Josephson array at offset charge 2/5 on the dimerized chain: moment bootstrap

On the infinite dimerized chain (odd and even bonds alternate), each site has a phase θ and an integer charge n = −i∂/∂θ. A site has 1 odd bond and 1 even bond. With ν = n − 2/5 and θ_ij = θ_i − θ_j,
H = ½ Σ ν_i² − (2/3) Σ_odd cos θ_ij − (1/3) Σ_even cos θ_ij.
Bound the ground-state energy per site, e.

Bounds and proved ranges are rounded outwards (lower ends down, upper ends up). Gaps come from the rounded bounds.

A first lower bound is an uncertainty relation. Let C + iS = (2/3) exp i(θ − θ_odd) + (1/3) exp i(θ − θ_even) around a site, so that C² + S² ≤ 1. For A = ν − i(0.6)S, A†A ≥ 0 reads ν² ≥ 0.6C − 0.36S². A site's energy is at least ½ν² − ½C ≥ 0.18C² − 0.2C − 0.18, so e ≥ −53/225. Using instead ν² ≥ 0.16 and C ≤ 1 gives −0.42.

Trial states give the upper bounds −0.0658 from a mean-field product with ⟨n⟩ = 0.39 and |⟨exp iθ⟩| = 0.70; −0.0985 from a product of clusters of 4 sites; −0.0972, −0.1058, −0.1064 and −0.1065 from matrix-product states of bond dimension 2, 4, 8 and 12.

The bootstrap works with the moments of a large periodic lattice's ground state, which stays a ground state when averaged over the space group, complex conjugation and the global phase. Let 1 be a neighbour of site 0 across an odd bond and 2 be a neighbour across an even bond, and average over the choices. Products are Weyl-ordered. Then
e = ½⟨ν²⟩ − (1/3)⟨cos(θ₀ − θ₁)⟩ − (1/6)⟨cos(θ₀ − θ₂)⟩.
Minimizing this under constraints that the ground state obeys gives a lower bound. For any operators O, the matrix ⟨O†O′⟩ is positive (positivity), and ⟨[H, O]⟩ = 0 (stationarity). As no O can lower the energy, the matrix G(O, O′) = ½⟨O†[H, O′] + O′†[H, O]⟩ is positive too (stability). For example,
⟨[H, ν₀ exp i(θ₀ − θ₁)]⟩ = −1/3 − (1/6)⟨cos(θ₁ − θ₂)⟩ − ⟨ν₀ν₁ cos(θ₀ − θ₁)⟩ + ⟨ν₀² cos(θ₀ − θ₁)⟩ + (1/3)⟨cos(2θ₀ − 2θ₁)⟩ + (1/6)⟨cos(2θ₀ − θ₁ − θ₂)⟩ = 0
⟨[H, ν₀ exp i(θ₀ − θ₂)]⟩ = −1/6 − (1/3)⟨cos(θ₁ − θ₂)⟩ − ⟨ν₀ν₂ cos(θ₀ − θ₂)⟩ + ⟨ν₀² cos(θ₀ − θ₂)⟩ + (1/6)⟨cos(2θ₀ − 2θ₂)⟩ + (1/3)⟨cos(2θ₀ − θ₁ − θ₂)⟩ = 0
G(exp(iθ), exp(iθ)) = 1/2 + ⟨ν⟩
G(exp(−iθ), exp(−iθ)) = 1/2 − ⟨ν⟩
G(exp i(θ₀ − θ₁), exp i(θ₀ − θ₁)) = 1

The first rung is positivity for the operators 1, ν₀, and ν_j and exp ±iθ_0j for the 2 neighbours j of site 0. Later rungs add stationarity and stability, which grow with the moments in use, and these groups of operators (not counting any that the first rung has):
phases (15 operators): exp iθ within seven steps
far (24 operators): ν and exp iθ_ij on bonds with an end within four steps
two-step (6 operators): exp iθ_ik for two-step paths ijk that contain site 0
doubles (18 operators): exp 2iθ_ij on bonds with an end within two steps, and exp ±i(θ_ji + θ_jk) for paths ijk that contain site 0
kicks (76 operators): exp iθ_i times 1, ν_i, ν_j or exp iθ_ij, and adjoints, on the same bonds
currents (24 operators): ν_i exp ±iθ_ij there
integers: ⟨O†N(N − 1)O′⟩ is positive for phase factors O, as N = n₀ or n₀ + n_j is a whole number
Each dual certificate is checked in interval arithmetic. Its residual is controlled by a priori bounds from ⟨ν²⟩ ≤ 1.2, which holds because e is at most the energy of n = 0.

Each row keeps the earlier constraints. Where there was a choice, the first column shows the gap that each candidate would leave, and the best was taken. Gaps to −0.1065 are relative to the best trial state's gain over the state n = 0, which is 0.08 + 0.1065 = 0.1865.
gap if added | added | moments | largest matrix | e ≥ | gap | seconds (other candidates excluded)
– | first rung | 15 | 8 | −0.2063 | 54% | 0.01
phases 54%, far 46%, two-step 47%, doubles 33%, kicks 26%, currents 29%, integers 52%, stationarity 54%, stability 54% | kicks | 204 | 38 | −0.1541 | 26% | 0.1
phases 26%, far 25%, two-step 26%, doubles 25%, currents 25%, integers 19%, stationarity 25%, stability 26% | integers | 281 | 38 | −0.1426 | 19% | 0.2
phases 19%, far 19%, two-step 19%, doubles 19%, currents 14%, stationarity 16%, stability 19% | currents | 346 | 38 | −0.1325 | 14% | 0.2
phases 14%, far 14%, two-step 13%, doubles 13%, stationarity 13%, stability 14% | two-step | 439 | 38 | −0.1310 | 13% | 0.2
phases 13%, far 13%, doubles 12%, stationarity 12%, stability 13% | doubles | 559 | 56 | −0.1294 | 12% | 0.3
phases 12%, far 11%, stationarity 12%, stability 12% | far | 895 | 80 | −0.1275 | 11% | 0.9
phases 11%, stationarity 10%, stability 11% | stationarity | 895 | 80 | −0.1252 | 10% | 0.9
phases 10%, stability 10% | phases | 947 | 80 | −0.1252 | 10% | 1
– | stability | 1300 | 80 | −0.1252 | 10% | 2
The last rung has 84 stationarity equations. Its gap is 18% without integers, 14% without currents, 12% without far, 11% without stationarity, 11% without doubles, 11% without two-step and still 10% without any one of kicks, phases or stability.

Some optimal moments of the first and last rungs follow. They are uncertified, and quantities at an optimum use their unrounded values. Extremizing a moment on the last rung, with the energy held below the best trial state's, proves a range for it. A dash marks a first-rung moment that isn't in e.
moment | first rung | last rung | proved range
⟨ν⟩ | – | −0.02 | −0.22 to 0.19
⟨ν²⟩ | 0.19 | 0.32 | 0.27 to 0.40
⟨cos(θ₀ − θ₁)⟩ | 0.60 | 0.60 | 0.50 to 0.66
⟨cos(θ₀ − θ₂)⟩ | 0.60 | 0.51 | 0.33 to 0.60
⟨ν₀ν₁⟩ | – | −0.15 | −0.27 to −0.04
⟨cos(2θ₀ − 2θ₁)⟩ | – | 0.13 | 0.06 to 0.19
The mean charge ⟨n⟩ = ⟨ν⟩ + 2/5 is strictly between 0 and 1, which excludes a Mott insulator of integer filling. In all, −0.1252 ≤ e ≤ −0.1065.

With kicks, integers, currents, two-step and doubles added, at other Josephson couplings:
factor | e ≥ | trial state's e | ⟨ν⟩
1/4 | 0.0633 | 0.0694 | −0.39 to 0.02
1/2 | 0.007 | 0.021 | −0.29 to 0.15
2 | −0.451 | −0.408 | −0.30 to 0.30
4 | −1.189 | −1.157 | −0.25 to 0.25